Limits on short-range order in an alloy on the centred rectangular lattice

The infinite centred rectangular lattice consists of the integer points (x, y) with x + y even, with metric R² = x² + 2y². A fraction θ of the sites hold solute atoms (n = 1), and the rest host atoms (n = 0). Each symmetry class of pairs has a mean P = ⟨nᵢnⱼ⟩ and a Warren–Cowley parameter α = (P − θ²)/(θ − θ²).

class | R² | example | pairs per site
1 | 3 | (0,0) to (1,1) | 2
3 | 8 | (0,0) to (0,2) | 1
4 | 11 | (0,0) to (3,1) | 2
5 | 12 | (0,0) to (2,2) | 2

Bound α₅ from both sides, over all arrangements with (θ, α₁, α₃, α₄) = (1/3, −0.2, 0.7, 0.1), (2/5, 0.75, 0.6, 0.25), (1/3, −0.05, 0.75, −0.5), (1/2, −0.1, −0.8, 0), (1/2, 0.5, 0, 0.5), (1/3, −0.4, 0.5, −0.15), (1/3, −0.4, −0.05, 0), (1/4, −0.3, −0.3, 0.3) or (1/4, 0.3, −0.1, −0.3).

An inequality that holds in every state of a small cluster can be averaged over all the cluster's symmetry images. That makes it a linear constraint on the moments (θ, P₁, P₃, P₄, P₅) in any configuration, periodic or not. Below, a, b, c, … are the values on a cluster's sites, in order, and brackets give the classes of their pairs. Coexisting domains of periodic structures attain any weighted mean of their moments.

For (1/3, −0.2, 0.7, 0.1), P = (1 + 2α)/9.
Trivially P₁ ≥ 0, so α₁ ≥ −1/2. Let I be solute atoms only where 2x + y ≡ 0 mod 5 (5-site cell), with moments (1/5, 0, 0, 1/10, 0). Let II be solute atoms only where x ≡ 0 mod 2 (2-site cell), with moments (1/2, 0, 1/2, 0, 1/2). The mixture (5/9) I + (4/9) II attains it.
On the pair a (0,0), b (1,1) [in class 1], L₁ = ⟨b(1−a)⟩ = θ − P₁ ≥ 0.
P₁ = θ − L₁ ≤ 1/3, so α₁ ≤ 1. Let III be the pure host, with moments (0, 0, 0, 0, 0). Let IV be the pure solute, with moments (1, 1, 1, 1, 1). The mixture (2/3) III + (1/3) IV attains it.

Now fix α₁ = −0.2, so that P₁ = 1/15.
Trivially P₃ ≥ 0, so α₃ ≥ −1/2. Let V be solute atoms only where 4x + y ≡ 0, 1, 4, 5, 8, 9 mod 23 (23-site cell), with moments (6/23, 2/23, 0, 0, 0). Let VI be solute atoms only where y ≡ 0 mod 3 (3-site cell), with moments (1/3, 0, 0, 0, 0). Let VII be solute atoms only where x − y ≡ 0 mod 4 (2-site cell), with moments (1/2, 1/4, 0, 1/4, 1/2). The mixture (46/135) V + (23/45) VI + (4/27) VII attains it.
On (0,0), (0,2) [in class 3], L₂ = ⟨b(1−a)⟩ = θ − P₃ ≥ 0.
P₃ = θ − L₂ ≤ 1/3, so α₃ ≤ 1. Let VIII be host atoms only where x ≡ 0 mod 3 (3-site cell), with moments (2/3, 1/3, 2/3, 2/3, 1/3). The mixture (2/5) III + (2/5) II + (1/5) VIII attains it.

Now fix α₃ = 0.7, so that P₁ = 1/15 and P₃ = 4/15.
Trivially P₄ ≥ 0, so α₄ ≥ −1/2. Let IX be solute atoms only where x ≡ 0, 1, 2 mod 6 (6-site cell), with moments (1/2, 1/3, 1/2, 0, 1/6). The mixture (19/90) III + (23/90) V + (2/5) II + (2/15) IX attains it.
On the triangle a (0,0), b (3,1), c (0,2) [ac in class 3; ab, bc in 4], the integer N = a−b+c has ⟨N⟩ = θ and ⟨N²⟩ = 3θ + 2P₃ − 4P₄, so N(N−1) ≥ 0 gives L₃ = θ + P₃ − 2P₄ ≥ 0.
P₄ = (θ + P₃ − L₃)/2 ≤ 3/10, so α₄ ≤ 17/20. Let X be solute atoms only where x ≡ 0 mod 3 (3-site cell), with moments (1/3, 0, 1/3, 1/3, 0). The mixture (1/6) III + (3/5) X + (2/15) VII + (1/10) VIII attains it.

Now fix α₄ = 0.1, so that P₁ = 1/15, P₃ = 4/15 and P₄ = 2/15.
Trivially P₅ ≥ 0, so α₅ ≥ −1/2. Let XI be solute atoms only where x ≡ 0 mod 4 (4-site cell), with moments (1/4, 0, 1/4, 0, 0). Let XII be solute atoms only where x ≡ 0, 1 mod 5 (5-site cell), with moments (2/5, 1/5, 2/5, 0, 0). The mixture (16/165) XI + (23/165) V + (1/11) VI + (2/5) X + (3/11) XII attains it.
On (1,−1), (0,0), (3,1) [ab in 1; bc in 4; ac in 5], (a+b−c)(a+b−c−1) ≥ 0 gives L₄ = θ + P₁ − P₄ − P₅ ≥ 0.
P₅ = θ + P₁ − P₄ − L₄ ≤ 4/15, so α₅ ≤ 7/10. The mixture (3/10) III + (1/5) X + (1/3) II + (2/15) VII + (1/30) IV attains it. These bounds on α₅ span 80% of a lone pair's range, −1/2 to 1.

For (2/5, 0.75, 0.6, 0.25), P = (4 + 6α)/25, so P₁ = 17/50, P₃ = 38/125 and P₄ = 11/50.
On (0,0), (1,1), (2,2) [ab, bc in 1; ac in 5], (a−b+c)(a−b+c−1) ≥ 0 gives L₅ = θ − 2P₁ + P₅ ≥ 0.
P₅ = 2P₁ + L₅ − θ ≥ 7/25, so α₅ ≥ 1/2. Let XIII be solute atoms only where x − y ≡ 0, 2 mod 8 (4-site cell), with moments (1/2, 3/8, 1/4, 1/8, 1/4). The mixture (93/250) III + (9/125) IX + (48/125) XIII + (43/250) IV attains it.
On the sites of L₄, (b+c−a)(b+c−a−1) ≥ 0 gives L₆ = θ − P₁ + P₄ − P₅ ≥ 0.
P₅ = θ − P₁ + P₄ − L₆ ≤ 7/25, so α₅ ≤ 1/2. The mixture (93/250) III + (9/125) IX + (48/125) XIII + (43/250) IV attains it. That forces α₅ = 1/2.

For (1/3, −0.05, 0.75, −0.5), P = (1 + 2α)/9, so P₁ = 1/10, P₃ = 5/18 and P₄ = 0.
Trivially P₅ ≥ 0, so α₅ ≥ −1/2. The mixture (34/99) XI + (23/495) V + (43/330) VI + (95/198) XII attains it.
P₅ = θ − P₁ + P₄ − L₆ ≤ 7/30, so α₅ ≤ 11/20. Let XIV be solute atoms only where x − y ≡ 0 mod 3 (3-site cell), with moments (1/3, 1/6, 0, 0, 1/6). The mixture (5/18) III + (1/6) XIV + (61/180) II + (13/60) IX attains it. These bounds on α₅ span 70% of a lone pair's range, −1/2 to 1.

For (1/2, −0.1, −0.8, 0), P = (1 + α)/4, so P₁ = 9/40, P₃ = 1/20 and P₄ = 1/4.
On the sites of L₅, (a+b+c−1)(a+b+c−2) ≥ 0 gives L₇ = 1 − 3θ + 2P₁ + P₅ ≥ 0.
P₅ = 3θ + L₇ − 1 − 2P₁ ≥ 1/20, so α₅ ≥ −4/5. Let XV be solute atoms only where 3x − y ≡ 0, 2 mod 8 (4-site cell), with moments (1/2, 1/8, 1/4, 3/8, 1/4). Let XVI be solute atoms only where y ≡ 0, 1 mod 4 (4-site cell), with moments (1/2, 1/4, 0, 1/4, 0). The mixture (1/20) II + (1/10) XV + (17/20) XVI attains it.
P₅ = θ + P₁ − P₄ − L₄ ≤ 19/40, so α₅ ≤ 9/10. The mixture (1/20) II + (1/10) XV + (17/20) VII attains it. These bounds on α₅ span 85% of a lone pair's range, −1 to 1.

For (1/2, 0.5, 0, 0.5), P = (1 + α)/4, so P₁ = 3/8, P₃ = 1/4 and P₄ = 3/8.
P₅ = 2P₁ + L₅ − θ ≥ 1/4, so α₅ ≥ 0. The mixture (1/4) III + (1/2) XVI + (1/4) IV attains it.
P₅ = θ + P₁ − P₄ − L₄ ≤ 1/2, so α₅ ≤ 1. The mixture (1/4) III + (1/2) VII + (1/4) IV attains it. These bounds on α₅ span 50% of a lone pair's range, −1 to 1.

For (1/3, −0.4, 0.5, −0.15), P = (1 + 2α)/9, so P₁ = 1/45, P₃ = 2/9 and P₄ = 7/90.
On a (0,0), b (2,0), c (−1,1), d (1,1), e (0,2), add these lines, whose means follow the arrows:
  a − (b + c + d + e) → −3θ
  bd + ce + de → 3P₁
  −ae → −P₃
  bc → P₄
  2be → 2P₅
  cd − ab → 0, in a further class 2, with R² = 4
Over 2⁵ states the least sum is −1, so L₈ = 1 − 3θ + 3P₁ − P₃ + P₄ + 2P₅ ≥ 0.
P₅ = (3θ + P₃ + L₈ − 1 − 3P₁ − P₄)/2 ≥ 7/180, so α₅ ≥ −13/40. The mixture (11/45) XI + (1/3) VI + (7/30) X + (1/9) XII + (7/90) II attains it.
P₅ = θ + P₁ − P₄ − L₄ ≤ 5/18, so α₅ ≤ 3/4. Let XVII be solute atoms only at (0,0), with periods (2,2), (2,−2) (4-site cell), with moments (1/4, 0, 0, 0, 1/4). The mixture (13/90) III + (4/15) XVII + (1/6) X + (1/3) II + (4/45) VII attains it. These bounds on α₅ span 72% of a lone pair's range, −1/2 to 1.

For (1/3, −0.4, −0.05, 0), P = (1 + 2α)/9, so P₁ = 1/45, P₃ = 1/10 and P₄ = 1/9.
Trivially P₅ ≥ 0, so α₅ ≥ −1/2. The mixture (11/270) III + (53/90) VI + (5/18) X + (1/54) XII + (2/27) XVI attains it.
On a (0,0), b (2,0), c (−1,1), d (1,1), e (0,2), f (2,2), add:
  b + f − 2(a + c + d + e) → −6θ
  3(ac + ce) + 2(ad + de) → 10P₁
  3ae + bf → 4P₃
  −(bc + cf) → −2P₄
  −(af + be) → −2P₅
  2cd − (ab + ef) → 0, in class 2
Over 2⁶ states the least sum is −2, so L₉ = 1 − 3θ + 5P₁ + 2P₃ − P₄ − P₅ ≥ 0.
P₅ = 1 − 3θ + 5P₁ + 2P₃ − P₄ − L₉ ≤ 1/5, so α₅ ≤ 2/5. Let XVIII be solute atoms only where 3x − y ≡ 0 mod 8 (4-site cell), with moments (1/4, 0, 0, 1/8, 1/8). The mixture (2/9) XVII + (16/45) XVIII + (2/15) VI + (1/9) II + (8/45) XV attains it. These bounds on α₅ span 60% of a lone pair's range, −1/2 to 1.

For (1/4, −0.3, −0.3, 0.3), P = (1 + 3α)/16, so P₁ = 1/160, P₃ = 1/160 and P₄ = 19/160.
On the sites of L₉, add:
  2c − (a + b + d + e + f) → −3θ
  3(bd + df) + ad + de → 8P₁
  3bf + ae → 4P₃
  −2(bc + cf) → −4P₄
  af + be → 2P₅
  ab + ef − 2cd → 0, in class 2
Over 2⁶ states the least sum is −1, so L₁₀ = 1 − 3θ + 8P₁ + 4P₃ − 4P₄ + 2P₅ ≥ 0.
P₅ = (3θ + 4P₄ + L₁₀ − 1 − 8P₁ − 4P₃)/2 ≥ 3/40, so α₅ ≥ 1/15. Let XIX be solute atoms only where 2x + y ≡ 0, 1 mod 5 (5-site cell), with moments (2/5, 1/10, 0, 1/5, 1/10). The mixture (5/16) I + (11/20) XVIII + (9/160) VI + (3/160) X + (1/16) XIX attains it.
P₅ = θ + P₁ − P₄ − L₄ ≤ 11/80, so α₅ ≤ 2/5. The mixture (3/80) III + (1/40) XVII + (9/10) XVIII + (1/80) II + (1/40) VII attains it. These bounds on α₅ span 25% of a lone pair's range, −1/3 to 1. They rule out α₅ = 0.

For (1/4, 0.3, −0.1, −0.3), P = (1 + 3α)/16, so P₁ = 19/160, P₃ = 7/160 and P₄ = 1/160.
On a (0,−2), b (−1,−1), c (1,−1), d (−2,0), e (0,0), f (2,0), g (−1,1), k (1,1), l (−2,2), m (0,2), o (2,2), p (−1,3), r (1,3), s (0,4), add:
  2(e + m) + b + c + g + k + p + r → 10θ
  −(ab + ac + bd + cf + dg + fk + gl + ko + lp + or + ps + rs) − 2(be + ce + eg + ek + gm + km + mp + mr) → −28P₁
  2(ae + bg + ck + em + gp + kr + ms) + dl + fo → 16P₃
  bf + cd + dk + fg + go + kl + lr + op → 8P₄
  ad + af + dm + el + eo + fm + ls + os → 8P₅
Over 2¹⁴ states the least sum is 0, so L₁₁ = 5θ − 14P₁ + 8P₃ + 4P₄ + 4P₅ ≥ 0.
P₅ = (14P₁ + L₁₁ − 5θ − 8P₃ − 4P₄)/4 ≥ 3/320, so α₅ ≥ −17/60. Let XX be solute atoms only where 5x − y ≡ 0, 2, 6, 24 mod 28 (14-site cell), with moments (2/7, 1/7, 1/14, 0, 0). The mixture (23/160) III + (23/160) V + (49/80) XX + (3/40) XIV + (1/40) XVI only reaches −4/15.
P₅ = θ − P₁ + P₄ − L₆ ≤ 11/80, so α₅ ≤ 2/5. The mixture (49/160) III + (93/160) XIV + (13/320) II + (1/40) VII + (3/64) IX attains it. These bounds on α₅ span 51% of a lone pair's range, −1/3 to 1.

The searches whose results were kept took 2 s.